A particle on a square with a triangular roof with one lead

A particle hops with amplitude −1 along the bonds 1–2, 1–4, 1–5, 2–3, 2–5, 3–4, and along semi-infinite chains: one at site 5. The graph's sites have energies ε, and the chains' sites 0. Is the bottom of the spectrum, E₀, a bound state below the band edge −2?
  (a) ε = (0, 0, −1, 0, 1)
  (b) ε = (0, 1, 1, 3, 1)
  (c) ε = (0, 0, 0, 0, 0)
  (d) ε = (0, 0, 1, 0, 0)

Bounds are rounded outwards (lower ones down, upper ones up). Percentages come from the rounded numbers as printed.

(a) No hopping is positive, so for any positive ψ, H minus the ratios Hψ/ψ is a sum of squares. The least ratio is therefore a lower bound, even if ψ is not normalizable. Let ψ change by a factor x with each step out along a chain, where the ratio is then −x − 1/x. With x = 1/2 and ψ = (19, 21, 23, 16, 13), Hψ on the graph is
  −21 − 16 − 13 = −50, −19 − 23 − 13 = −55, −23 − 21 − 16 = −60, −19 − 23 = −42, 13 − 19 − 21 − 13/2 = −67/2
The least ratio is −50/19 there and −5/2 outside, so E₀ ≥ −50/19 ≥ −2.6316.

For an upper bound, take x = 1/2 and ψ = (7, 8, 9, 6, 5). A chain at site i has the amplitudes ψᵢx, ψᵢx², …, which add ψᵢ²x²/(1 − x²) to the squared norm and −2ψᵢ²x/(1 − x²) to the energy. Over the chains Σψᵢ² = 25, so ⟨H⟩ = [−2(56 + 42 + 35 + 72 + 40 + 54) − 81 + 25 − 25·(4/3)]/[255 + 25·(1/3)] = −1031/395 ≤ −2.6101. As that is below −2, the particle binds.

Hence −2.6316 ≤ E₀ ≤ −2.6101, a gap of 3.5% of the trial state's binding energy (2.6101 − 2 = 0.6101). Numerically (uncertified) E₀ ≈ −2.6122, so the lower bound has 90% of the slack.

(b) With x = 1 and ψ = (8, 6, 3, 3, 7), Hψ is
  −6 − 3 − 7 = −16, 6 − 8 − 3 − 7 = −12, 3 − 6 − 3 = −6, 9 − 8 − 3 = −2, 7 − 8 − 6 − 7 = −14
The least ratio is −2 there and −2 outside, so E₀ ≥ −2. So nothing binds below the band. Long waves on a chain approach −2, so E₀ = −2.

(c) With x = 1/2 and ψ = (27, 27, 17, 17, 26), Hψ is
  −27 − 17 − 26 = −70, −27 − 17 − 26 = −70, −27 − 17 = −44, −27 − 17 = −44, −27 − 27 − 13 = −67
The least ratio is −70/27 there and −5/2 outside, so E₀ ≥ −70/27 ≥ −2.5926.

For an upper bound, take x = 1/2 and ψ = (3, 3, 2, 2, 3). Over the chains Σψᵢ² = 9, so ⟨H⟩ = [−2(9 + 6 + 9 + 6 + 9 + 4) − 9·(4/3)]/[35 + 9·(1/3)] = −49/19 ≤ −2.5789. As that is below −2, the particle binds.

Hence −2.5926 ≤ E₀ ≤ −2.5789, a gap of 2.4% of the trial state's binding energy (2.5789 − 2 = 0.5789). Numerically E₀ ≈ −2.5815, so the lower bound has 81% of the slack.

(d) With x = 1/2 and ψ = (30, 29, 14, 18, 29), Hψ is
  −29 − 18 − 29 = −76, −30 − 14 − 29 = −73, 14 − 29 − 18 = −33, −30 − 14 = −44, −30 − 29 − 29/2 = −147/2
The least ratio is −147/58 there and −5/2 outside, so E₀ ≥ −147/58 ≥ −2.5345.

For an upper bound, take x = 1/2 and ψ = (7, 7, 3, 4, 7). Over the chains Σψᵢ² = 49, so ⟨H⟩ = [−2(49 + 28 + 49 + 21 + 49 + 12) + 9 − 49·(4/3)]/[172 + 49·(1/3)] = −1417/565 ≤ −2.5079. As that is below −2, the particle binds.

Hence −2.5345 ≤ E₀ ≤ −2.5079, a gap of 5.2% of the trial state's binding energy (2.5079 − 2 = 0.5079). Numerically E₀ ≈ −2.5090, so the lower bound has 96% of the slack.